Two qubits with ZZ coupling, and two modes with transverse and anisotropic coupling

With Pauli matrices X, Y, Z and untruncated oscillators a and b, in units of a's quantum,
H = 0.25Z₁Z₂ + a†a + b†b + 0.6(X₁ + X₂)(a + a†) + [(0.5X₁ − 0.25iY₁)b† + h.c.].
Bound the ground energy E from below, by sums of squares and by constraints on the ground state's moments.

Bounds are rounded outwards (lower ones down, upper ones up). Gaps and percentages come from the printed numbers, unless stated otherwise.

H is real and commutes with Z₁Z₂(−1)^(a†a + b†b). A Ritz state with up to 16 quanta gives E ≤ −1.72669872, which is S ≈ 1.48 below the uncoupled level at −0.250. Dropping the squares A†A with A = 0.6(X₁ + X₂) + a and A†A with A = 0.5X₁ − 0.25iY₁ + b leaves −1.0325 − 0.25Z₁ − 0.72X₁X₂ + 0.25Z₁Z₂, so E ≥ −2.0447, a gap of 0.21 S.

Any other squares A†A may be dropped too, if what remains acts on the qubits alone. Letting A combine a, a†, b, b† and qubit operators of the same symmetry gives −1.8082, closing 74% of that gap. Further terms in A, the best pair first, with the runners-up in brackets:
Z₁Z₂a and Z₁Z₂a†: −1.7655, 88% closed (in their place, the pair with Y₁Y₂a would reach about −1.7656 and that with Y₁Y₂b −1.7904).
Z₁b and Z₁b†: −1.7566, 91% closed (in their place, the pair with Z₁a would reach about −1.7596 and that with Z₂b −1.7598).
iY₁X₂b and iY₁X₂b†: −1.7535, 92% closed (in their place, the pair with Z₂b would reach about −1.7540 and that with X₁X₂a −1.7544).
Z₂b and Z₂b†: −1.7517, 92% closed (in their place, the pair with X₁X₂a would reach about −1.7521 and that with Z₁Z₂b −1.7524).

Pruned and rounded, such a certificate is H = R + Σ Qᵢⱼvᵢ†vⱼ, with Q positive semidefinite and given by its lower triangle:
v = (X₁, iY₁, X₂, iY₁Z₂, a, a†, Z₁b, Z₁b†, Z₁Z₂a, Z₁Z₂a†),
Q = [0.723; −0.002, 0.255; 0.011, −0.026, 0.683; −0.151, −0.002, 0.011, 0.054; 0.481, −0.003, 0.632, −0.104, 0.909; 0.087, −0.003, −0.032, −0.008, 0.019, 0.02; −0.149, 0.487, 0.04, 0.023, −0.014, −0.031, 0.981; 0.101, 0.013, −0.04, −0.023, 0.031, 0.014, 0, 0.019; 0.024, 0.012, 0.023, 0.027, 0.015, 0.019, 0.012, 0.002, 0.055; −0.072, −0.012, 0.023, 0.005, −0.019, −0.015, −0.002, −0.012, −0.019, 0.016].
Expanding reproduces H's terms with oscillators, for example:
X₁a: 0.481 + 0.087 + 0.027 + 0.005 = 0.6
X₂a: 0.632 − 0.032 = 0.6
X₁b: 0.487 + 0.013 = 0.5
iY₁b: 0.149 + 0.101 = 0.25
a†a: 0.909 + 0.02 + 0.055 + 0.016 = 1
b†b: 0.981 + 0.019 = 1
iY₁a: 0.003 − 0.003 = 0
X₁Z₂a: 0.012 − 0.012 = 0
iY₁Z₂a: −0.024 − 0.072 + 0.104 − 0.008 = 0
iZ₁Y₂a: −0.023 + 0.023 = 0
What remains is R = −1.77 − 0.004(Z₁ − Z₂) − 0.022(X₁X₂ + Y₁Y₂ + Z₁Z₂), whose lowest eigenvalue gives E ≥ −1.793. This short version closes 79% of the first gap.

Allowing every A that is linear in the oscillators is the same as minimizing ⟨H⟩ over moments of degree 2 with all ⟨A†A⟩ ≥ 0, and gives −1.7476. An eigenstate also has ⟨[H, O]⟩ = 0, which that optimum violates. Of the most violated cases, these four gain most, with shares from unrounded bounds:
[H, X₂a] = −0.6 − 0.6X₁X₂ − X₂a + 0.5iZ₁Y₂a has the mean 0.055. Imposed alone, it closes 15% of what is left.
[H, X₁Z₂a] = −0.6Z₂ − 0.6iX₁Y₂ + 0.5iY₁a − X₁Z₂a − 1.2i(X₁Y₂a² + X₁Y₂a†a) + 0.5(Z₁Z₂ab − Z₁Z₂b†a) has the mean −0.073. Imposed alone, it closes 15% of what is left.
[H, X₁a] = −0.6 − 0.6X₁X₂ − X₁a + 0.5iY₁Z₂a + 0.5(Z₁ab − Z₁b†a) has the mean 0.055. Imposed alone, it closes 12% of what is left.
[H, Z₁X₂a] = −0.6Z₁ − 0.6iY₁X₂ + 0.5iY₂a − Z₁X₂a − 1.2i(Y₁X₂a² + Y₁X₂a†a) − 0.5(X₁X₂ab − X₁X₂b†a) − i(Y₁X₂ab + Y₁X₂b†a) has the mean 0.11. Imposed alone, it closes 8.8% of what is left.
A ground state has ⟨O†[H, O]⟩ ≥ 0 as well, since O cannot lower its energy. The cases that limit the fourth moments are
O = a²: ⟨1.2(X₁a†²a + X₂a†²a) + 2a†²a²⟩ ≤ 0.
O = ab: ⟨0.5X₁a†b†a − 0.25iY₁a†b†a + 0.6(X₁a†b†b + X₂a†b†b) + 2a†b†ab⟩ ≤ 0.
O = b²: ⟨X₁b†²b − 0.5iY₁b†²b + 2b†²b²⟩ ≤ 0.

In the table O runs over the products whose commutator fits the degree, and ⟨Oᵢ†[H, Oⱼ]⟩ is a positive matrix.
constraints | moments | lower bound | gap/S | time
degree 2: squares | 65 | −1.7476 | 0.014 | 20 ms
and [H, O] | 65 | −1.7348 | 0.0055 | 20 ms
and O†[H, O] | 65 | −1.7339 | 0.0049 | 50 ms
degree 4: squares alone | 291 | −1.7476 | 0.014 | 0.3 s
and O†[H, O] for O = a², ab, b² | 291 | −1.7303 | 0.0024 | 0.2 s
and [H, O] | 291 | −1.72759 | 6.0e-4 | 0.2 s
and O†[H, O] | 291 | −1.72669878 | 4.1e-8 | 0.7 s
Squares of degree 4 alone gain nothing, as their quartic terms cannot cancel. The solver's residuals are bounded with the ground state's ‖aᵏψ‖ ≤ 1.2ᵏ and ‖bᵏψ‖ ≤ 0.75ᵏ, which follow from taking those powers for O. Maximizing ⟨H⟩ under the last row's constraints gives E ≤ −1.7254 with no trial state.

With ⟨H⟩ held below the Ritz bound, the sixth row encloses these moments of the equal mixture of ground states:
moment | first row's optimum (uncertified) | proved
⟨Z₁Z₂⟩ | −0.216 | [−0.14, −0.12]
⟨X₁a⟩ | −1.160 | [−1.153, −1.144]
⟨X₂a⟩ | −1.166 | [−1.163, −1.154]
⟨X₁b⟩ | −0.481 | [−0.484, −0.481]
⟨iY₁b⟩ | −0.051 | [−0.069, −0.067]
⟨a²⟩ | 1.395 | [1.379, 1.389]
⟨a†a⟩ | 1.367 | [1.34, 1.37]
⟨b†b⟩ | 0.235 | [0.236, 0.240]